Squares of differential operators for a position-dependent mass

(a) On the line, with p = −i d/dx, let H = 4px²p + p² + 2x⁴ + 3x². Enclose E₀, the infimum of ⟨H⟩.
(b) As in (a), with H = 4px²p + p² + 4x⁴ + 3x².
(c) As in (a), with H = 4px²p + p² + 6x⁴ + 3x².

Bounds are rounded outwards (lower ones down, upper ones up). Gaps and percentages come from the rounded numbers as printed.

(a) H is real, so take ψ real. Products are reduced by parts: ∫fψψ′ = −½∫f′ψ².

The squares
  2‖x²ψ − (1/4)ψ‖² = ⟨2x⁴ − x² + 1/8⟩
  4‖xψ′‖² = ⟨4px²p⟩
  ‖ψ′ + 2xψ‖² = ⟨p² + 4x² − 2⟩
add up to ⟨H − 15/8⟩, so E₀ ≥ 15/8 > 1.87.

Mixing xψ′ into the squares does better:
  2‖x²ψ + (4/3)xψ′ + (1/2)ψ‖² = ⟨(32/9)px²p + 2x⁴ − 6x² − 5/6⟩
  (4/9)‖xψ′ + (3/4)ψ‖² = ⟨(4/9)px²p − 1/12⟩
  ‖ψ′ + 3xψ‖² = ⟨p² + 9x² − 3⟩
These add up to ⟨H − 47/12⟩, so E₀ ≥ 47/12 > 3.91.

The state e^(−x²) has ⟨px²p⟩ = 3/4, ⟨p²⟩ = 1, ⟨x⁴⟩ = 3/16 and ⟨x²⟩ = 1/4, so E₀ ≤ 3 + 1 + 3/8 + 3/4 = 41/8 < 5.13.

So 3.91 ≤ E₀ ≤ 5.13, a gap of 45% of the height above the least value of H's Weyl symbol (2.72). Numerically (uncertified) E₀ ≈ 4.723. On the same scale the lower bounds 1.87 and 3.91 miss it by 105% and 30%, and the upper by 15%.

(b) The squares
  4‖x²ψ − (1/8)ψ‖² = ⟨4x⁴ − x² + 1/16⟩
  4‖xψ′‖² = ⟨4px²p⟩
  ‖ψ′ + 2xψ‖² = ⟨p² + 4x² − 2⟩
add up to ⟨H − 31/16⟩, so E₀ ≥ 31/16 > 1.93.

Mixing xψ′ into the squares does better:
  4‖x²ψ + xψ′ + (5/16)ψ‖² = ⟨4px²p + 4x⁴ − (19/2)x² − 55/64⟩
  ‖ψ′ + (7/2)xψ‖² = ⟨p² + (49/4)x² − 7/2⟩
  (1/4)‖xψ‖² = ⟨(1/4)x²⟩
These add up to ⟨H − 279/64⟩, so E₀ ≥ 279/64 > 4.35.

The state e^(−3x²/2) has ⟨px²p⟩ = 3/4, ⟨p²⟩ = 3/2, ⟨x⁴⟩ = 1/12 and ⟨x²⟩ = 1/6, so E₀ ≤ 3 + 3/2 + 1/3 + 1/2 = 16/3 < 5.34.

So 4.35 ≤ E₀ ≤ 5.34, a gap of 33% of the height above the least value of H's Weyl symbol (3.02). Numerically (uncertified) E₀ ≈ 5.022. On the same scale the lower bounds 1.93 and 4.35 miss it by 102% and 22%, and the upper by 11%.

(c) The squares
  6‖x²ψ − (2/9)ψ‖² = ⟨6x⁴ − (8/3)x² + 8/27⟩
  4‖xψ′‖² = ⟨4px²p⟩
  ‖ψ′ + (7/3)xψ‖² = ⟨p² + (49/9)x² − 7/3⟩
  (2/9)‖xψ‖² = ⟨(2/9)x²⟩
add up to ⟨H − 55/27⟩, so E₀ ≥ 55/27 > 2.03.

Mixing xψ′ into the squares does better:
  6‖x²ψ + (19/24)xψ′ + (1/4)ψ‖² = ⟨(361/96)px²p + 6x⁴ − (45/4)x² − 13/16⟩
  (23/96)‖xψ′ + (6/23)ψ‖² = ⟨(23/96)px²p − 17/368⟩
  ‖ψ′ + (15/4)xψ‖² = ⟨p² + (225/16)x² − 15/4⟩
  (3/16)‖xψ‖² = ⟨(3/16)x²⟩
These add up to ⟨H − 106/23⟩, so E₀ ≥ 106/23 > 4.60.

The state e^(−3x²/2) has ⟨px²p⟩ = 3/4, ⟨p²⟩ = 3/2, ⟨x⁴⟩ = 1/12 and ⟨x²⟩ = 1/6, so E₀ ≤ 3 + 3/2 + 1/2 + 1/2 = 11/2 = 5.5.

So 4.60 ≤ E₀ ≤ 5.50, a gap of 28% of the height above the least value of H's Weyl symbol (3.24). Numerically (uncertified) E₀ ≈ 5.243. On the same scale the lower bounds 2.03 and 4.60 miss it by 99% and 20%, and the upper by 7.9%.